The second heavy-hole miniband of a GaAs/AlGaAs superlattice with eight layers in 18.1 nm

At zero in-plane momentum, a heavy hole's envelope u(z) has H = −(d/dz) p (d/dz) + V, with p = (38.1/m) meV nm² for a relative mass m. These model layers repeat without end:

layer | material | d (nm) | V (meV) | m
1 | Al0.3Ga0.7As | 2 | 150 | 0.38
2 | GaAs | 4 | 0 | 0.35
3 | Al0.3Ga0.7As | 2 | 150 | 0.38
4 | GaAs | 3 | 0 | 0.35
5 | Al0.3Ga0.7As | 0.8 | 150 | 0.38
6 | GaAs | 2.5 | 0 | 0.35
7 | Al0.3Ga0.7As | 0.8 | 150 | 0.38
8 | GaAs | 3 | 0 | 0.35

Enclose miniband 2 for all Bloch vectors, in meV.

All bounds are rounded outwards (lower ones down, upper ones up). Widths, gaps and percentages come from the printed bounds.

A free (Neumann) cut lets u jump, so it can only lower the levels. A hard (Dirichlet) one forces u = 0, and can only raise them. Neither leaves any dependence on the Bloch vector. Cutting all eight interfaces leaves boxes with levels V + p(jπ/d)², from j = 0 if free and j = 1 if hard. Here p ≈ 100.26, 108.86, 100.26, 108.86, 100.26, 108.86, 100.26, 108.86 and pπ²/d² ≈ 247.4, 67.15, 247.4, 119.4, 1546, 171.9, 1546, 119.4. Rounded outwards, the free levels start 0, 0, 0 and the hard ones 68, 120, 120.

Cutting through the middles of layers 1, 3, 5 and 7 leaves four wells.

between layers | lowest free levels ≥ | lowest hard levels ≤
1 and 3 | 27.9, 102.6 | 35.5, 140.1
3 and 5 | 31.8 | 62.2, 244.8
5 and 7 | 30.5, 163.2 | 98.5
7 and 1 | 31.8 | 62.2, 244.8

Sorted, these put miniband 2 in [30.5, 62.2] and miniband 3 above 31.8, which doesn't separate them.

Each level is certified by a count. A layer's solution with end values u and w gives ⟨H − E⟩ = a(u² + w²) − 2buw, where q = √(|E − V|/p), a = pq cot qd and b = pq/sin qd (hyperbolic if E < V). Adding these forms gives an exact Schur complement, a cyclic matrix in which neighbouring interfaces couple by −b (the last by +b if u is antiperiodic). So the levels below E number Σ ⌊qd/π⌋, over layers with E > V, plus that matrix's negative pivots (Wittrick–Williams).

By Floquet theory the bottom of miniband 2 is the second antiperiodic level. At E = 32.7, with p and q unrounded in the later columns:

layer | E − V | q | qd | a | b
1 | −117.3 | 1.0816 | 2.163 | 111.352 | 25.266
2 | 32.7 | 0.5481 | 2.192 | −42.732 | 73.387
3 | −117.3 | 1.0816 | 2.163 | 111.352 | 25.266
4 | 32.7 | 0.5481 | 1.644 | −4.390 | 59.824
5 | −117.3 | 1.0816 | 0.865 | 155.151 | 110.955
6 | 32.7 | 0.5481 | 1.370 | 12.131 | 60.883
7 | −117.3 | 1.0816 | 0.865 | 155.151 | 110.955
8 | 32.7 | 0.5481 | 1.644 | −4.390 | 59.824

From the interface before layer 1, the diagonal is 106.962, 68.620, 68.620, 106.962, 150.761, 167.282, 167.282, 150.761 and the corner entry 59.824. These rounded entries have pivots 107, 62.7, −17.3, 144, 126, 69.5, 114, 0.25, of the same signs as the exact ones, so the count is 0 + 1 = 1 and the bottom is above 32.7.

The top of miniband 2 is the second periodic level. At E = 34.5:

layer | E − V | q | qd | a | b
1 | −115.5 | 1.0733 | 2.147 | 110.593 | 25.504
2 | 34.5 | 0.5630 | 2.252 | −49.665 | 78.881
3 | −115.5 | 1.0733 | 2.147 | 110.593 | 25.504
4 | 34.5 | 0.5630 | 1.689 | −7.271 | 61.713
5 | −115.5 | 1.0733 | 0.859 | 154.714 | 111.158
6 | 34.5 | 0.5630 | 1.407 | 10.103 | 62.110
7 | −115.5 | 1.0733 | 0.859 | 154.714 | 111.158
8 | 34.5 | 0.5630 | 1.689 | −7.271 | 61.713

From the interface before layer 1, the diagonal is 103.322, 60.928, 60.928, 103.322, 147.443, 164.817, 164.817, 147.443 and the corner entry −61.713. These rounded entries have pivots 103, 54.6, −53.0, 116, 114, 56.9, 97.0, −0.30, of the same signs as the exact ones, so the count is 0 + 2 = 2 and the top is below 34.5.

Bisecting on the same count gives the levels for each choice of cut:

cut at | bottom ≥ | top ≤ | excess over the last row's width | time
every interface | 0 | 120 | 6680% | –
every barrier | 30.5 | 62.2 | 1691% | 0.5 s
middle of layer 1 only | 32.31 | 34.55 | 27% | 0.1 s on average
middle of layer 2 only | 30.7 | 44.2 | 663% | –
middle of layer 3 only | 32.31 | 34.55 | 27% | –
middle of layer 4 only | 31.10 | 37.00 | 233% | –
middle of layer 5 only | 32.51 | 39.75 | 309% | –
middle of layer 6 only | 32.7 | 44.2 | 550% | –
middle of layer 7 only | 32.51 | 39.75 | 309% | –
middle of layer 8 only | 31.10 | 37.00 | 233% | –
no cut | 32.72 | 34.49 | – | 0.1 s

The free cut in layer 1 loses about 0.41 at the bottom. Adding γu² just after it and subtracting γu² just before it changes nothing in the uncut crystal, but makes the bound 32.65 at γ = −48, 32.72 at γ = −95 and 32.61 at γ = −190 meV nm. These γ are chosen from the uncut crystal's edge state, as about half, once and twice its p(du/dz)/u ≈ −95.3 there.

With no cut, the bottom is also at most 32.73 and the top at least 34.48, so the width lies in [1.75, 1.77]. Miniband 1 ends in [30.77, 30.78], so the gap below lies in [1.94, 1.96]. Miniband 3 starts in [44.12, 44.13], so the gap above lies in [9.63, 9.65].